Do the charges −1, −3/2 and 1.1 bind at masses 1, 1/4 and 1?

In the 3D continuum (ħ = 1), three particles with masses 1, 1/4 and 1 and charges −1, −3/2 and 1.1 have
H = p₁²/2 + 2p₂² + p₃²/2 + 3/(2r₁₂) − 1.1/r₁₃ − 1.65/r₂₃.
E is the bottom of the spectrum at zero total momentum, with no exchange symmetry imposed.

Final and intermediate bounds are rounded outwards (lower ones down, upper ones up), with their coefficients rounded in the safe direction. Percentages come from the printed numbers.

1. The threshold. The atom 13 has reduced mass 1/2 and energy −0.3025 and the atom 23 has reduced mass 0.2 and energy −0.27225, so binding means E < −0.3025. Far away, particle 2 feels −0.15/r, which guarantees some binding but not how much.

2. One exponential. Any state's mean energy bounds E from above. Put r₁₂ = x + y, r₁₃ = x + z, r₂₃ = y + z, with volume r₁₂r₁₃r₂₃ dx dy dz. For the weight exp(−αx − βy − γz), let Π = αβγ. In units of 1/Π³, the overlap (the integral of 1) is 2(α + β + γ)(αβ + αγ + βγ) − 4Π, and the integral of 1/r₁₂ is 2α²β² + (α + β + γ)Π. By parts, ψ = e^(−F) has ⟨p²⟩ = ⟨∇²F⟩/2. Between two exponentials with exponents a, b and a′, b′ at a particle, its p² gives (a + b)(a′ + b′) − (ab′ + a′b)(1 − cos θ), with θ the angle there, and the integral of 1 − cos θ₁ is 4α²(β + γ). Take ψ = exp(−11r₁₃/2 − r₂₃/2).
ψ² has (α, β, γ) = (11, 1, 12), Π = 132 and overlap 2·24·155 − 4·132 = 6912. 1/r₁₂ gives 2·11² + 3168 = 3410, 1/r₁₃ gives 2·132² + 3168 = 38016 and 1/r₂₃ gives 2·12² + 3168 = 3456.
Then p₁² gives (11/2)·38016 = 209088, p₂² gives (1/2)·3456 = 1728 and p₃² gives (11/2)·38016 + (1/2)·3456 = 210816. The kinetic energy is (1/2)·209088 + 2·1728 + (1/2)·210816 = 213408 and the net attraction is −(3/2)·3410 + 1.1·38016 + 1.65·3456 = 42405.
Multiplying the exponents by λ gives ⟨H⟩ ≤ 30.875λ² − 6.13498λ. At λ ≈ 0.09935, E ≤ −6.13498²/(4·30.875) ≤ −0.30476. That is 0.75% below −0.3025.

3. Two exponentials. Take ψ = φ + 0.8χ, with φ = exp(−10r₁₃ − r₂₃) and χ = exp(2r₁₂ − 7r₁₃ − 8r₂₃).
φ² has (α, β, γ) = (20, 2, 22), Π = 880 and overlap 2·44·524 − 4·880 = 42592. 1/r₁₂ gives 2·40² + 38720 = 41920, 1/r₁₃ gives 2·440² + 38720 = 425920 and 1/r₂₃ gives 2·44² + 38720 = 42592.
Then p₁² gives 10·425920 = 4259200, p₂² gives 42592 and p₃² gives 10·425920 + 42592 = 4301792. The kinetic energy is (1/2)·4259200 + 2·42592 + (1/2)·4301792 = 4365680 and the net attraction is −(3/2)·41920 + 1.1·425920 + 1.65·42592 = 475908.8.
φχ has (α, β, γ) = (15, 7, 26), Π = 2730 and overlap 2·48·677 − 4·2730 = 54072. 1/r₁₂ gives 2·105² + 131040 = 153090, 1/r₁₃ gives 2·390² + 131040 = 435240 and 1/r₂₃ gives 2·182² + 131040 = 197288. The three 1 − cos θ give 29700, 8036 and 59488.
Then p₁² gives 50·54072 + 20·29700 = 3297600, p₂² gives 6·54072 + 2·8036 = 340504 and p₃² gives 165·54072 − 87·59488 = 3746424. The kinetic energy is (1/2)·3297600 + 2·340504 + (1/2)·3746424 = 4203020 and the net attraction is −(3/2)·153090 + 1.1·435240 + 1.65·197288 = 574654.2.
χ² has (α, β, γ) = (10, 12, 30), Π = 3600 and overlap 2·52·780 − 4·3600 = 66720. 1/r₁₂ gives 2·120² + 187200 = 216000, 1/r₁₃ gives 2·300² + 187200 = 367200 and 1/r₂₃ gives 2·360² + 187200 = 446400.
Then p₁² gives −2·216000 + 7·367200 = 2138400, p₂² gives −2·216000 + 8·446400 = 3139200 and p₃² gives 7·367200 + 8·446400 = 6141600. The kinetic energy is (1/2)·2138400 + 2·3139200 + (1/2)·6141600 = 10418400 and the net attraction is −(3/2)·216000 + 1.1·367200 + 1.65·446400 = 816480.
Relative to φ², the other two have the weights 1.6·(88/273)³ ≈ 0.05358954 and 0.64·(11/45)³ ≈ 0.009348038. The sums are about 46113.4 for the norm, 4688310 for the kinetic energy and 514337 for the attraction.
Multiplying the exponents by λ gives ⟨H⟩ ≤ 101.670λ² − 11.1537λ. At λ ≈ 0.05485, E ≤ −11.1537²/(4·101.670) ≤ −0.30590.

Result: E ≤ −0.30590. The system is bound by at least 0.30590 − 0.3025 = 0.0034, or about 1.1% of the atom's binding energy. A large basis gives −0.30700 (uncertified), so the proof finds about 76% of the binding.
Step 3's state has ⟨1/r₁₂⟩ ≤ 0.0621, ⟨1/r₁₃⟩ ≈ 0.538 and ⟨1/r₂₃⟩ ≈ 0.0682. So it stays below −0.3025 while the coefficient of 1/r₁₂ is under 3/2 + 0.0034/0.0621 ≥ 1.554.

Second case. Three particles with masses 1, 1/4 and 1 and charges −1, −1.1 and 1.2 have
H = p₁²/2 + 2p₂² + p₃²/2 + 1.1/r₁₂ − 1.2/r₁₃ − 1.32/r₂₃.

1. The threshold. The atom 13 has reduced mass 1/2 and energy −0.36 and the atom 23 has reduced mass 0.2 and energy −0.17424, so binding means E < −0.36. Far away, particle 2 feels −0.22/r, which guarantees some binding but not how much.

2. One exponential. Take ψ = exp(−5r₁₃ − r₂₃/2).
ψ² has (α, β, γ) = (10, 1, 11), Π = 110 and overlap 2·22·131 − 4·110 = 5324. 1/r₁₂ gives 2·10² + 2420 = 2620, 1/r₁₃ gives 2·110² + 2420 = 26620 and 1/r₂₃ gives 2·11² + 2420 = 2662.
Then p₁² gives 5·26620 = 133100, p₂² gives (1/2)·2662 = 1331 and p₃² gives 5·26620 + (1/2)·2662 = 134431. The kinetic energy is (1/2)·133100 + 2·1331 + (1/2)·134431 = 272855/2 and the net attraction is −1.1·2620 + 1.2·26620 + 1.32·2662 = 32575.84.
Multiplying the exponents by λ gives ⟨H⟩ ≤ 25.625λ² − 6.11867λ. At λ ≈ 0.1194, E ≤ −6.11867²/(4·25.625) ≤ −0.36524. That is 1.5% below −0.36.

3. Two exponentials. Take ψ = φ + χ/3, with φ = exp(−10r₁₃ − r₂₃) and χ = exp(2r₁₂ − 7r₁₃ − 7r₂₃).
φ² has (α, β, γ) = (20, 2, 22), Π = 880 and overlap 2·44·524 − 4·880 = 42592. 1/r₁₂ gives 2·40² + 38720 = 41920, 1/r₁₃ gives 2·440² + 38720 = 425920 and 1/r₂₃ gives 2·44² + 38720 = 42592.
Then p₁² gives 10·425920 = 4259200, p₂² gives 42592 and p₃² gives 10·425920 + 42592 = 4301792. The kinetic energy is (1/2)·4259200 + 2·42592 + (1/2)·4301792 = 4365680 and the net attraction is −1.1·41920 + 1.2·425920 + 1.32·42592 = 521213.44.
φχ has (α, β, γ) = (15, 6, 25), Π = 2250 and overlap 2·46·615 − 4·2250 = 47580. 1/r₁₂ gives 2·90² + 103500 = 119700, 1/r₁₃ gives 2·375² + 103500 = 384750 and 1/r₂₃ gives 2·150² + 103500 = 148500. The three 1 − cos θ give 27900, 5760 and 52500.
Then p₁² gives 50·47580 + 20·27900 = 2937000, p₂² gives 5·47580 + 2·5760 = 249420 and p₃² gives 154·47580 − 77·52500 = 3284820. The kinetic energy is (1/2)·2937000 + 2·249420 + (1/2)·3284820 = 3609750 and the net attraction is −1.1·119700 + 1.2·384750 + 1.32·148500 = 526050.
χ² has (α, β, γ) = (10, 10, 28), Π = 2800 and overlap 2·48·660 − 4·2800 = 52160. 1/r₁₂ gives 2·100² + 134400 = 154400, 1/r₁₃ gives 2·280² + 134400 = 291200 and 1/r₂₃ gives 2·280² + 134400 = 291200.
Then p₁² gives −2·154400 + 7·291200 = 1729600, p₂² gives −2·154400 + 7·291200 = 1729600 and p₃² gives 7·291200 + 7·291200 = 4076800. The kinetic energy is (1/2)·1729600 + 2·1729600 + (1/2)·4076800 = 6362400 and the net attraction is −1.1·154400 + 1.2·291200 + 1.32·291200 = 563984.
Relative to φ², the other two have the weights (2/3)·(88/225)³ ≈ 0.03988496 and (1/9)·(11/35)³ ≈ 0.003449304. The sums are about 44669.642 for the norm, 4531600.6 for the kinetic energy and 544140.28 for the attraction.
Multiplying the exponents by λ gives ⟨H⟩ ≤ 101.447λ² − 12.1814λ. At λ ≈ 0.06004, E ≤ −12.1814²/(4·101.447) ≤ −0.36567.

Result: E ≤ −0.36567. The system is bound by at least 0.36567 − 0.36 = 0.00567, or about 1.6% of the atom's binding energy. A large basis gives −0.36649 (uncertified), so the proof finds about 87% of the binding.
Step 3's state has ⟨1/r₁₂⟩ ≤ 0.0635, ⟨1/r₁₃⟩ ≈ 0.594 and ⟨1/r₂₃⟩ ≈ 0.0666. So it stays below −0.36 while the coefficient of 1/r₁₂ is under 1.1 + 0.00567/0.0635 ≥ 1.189.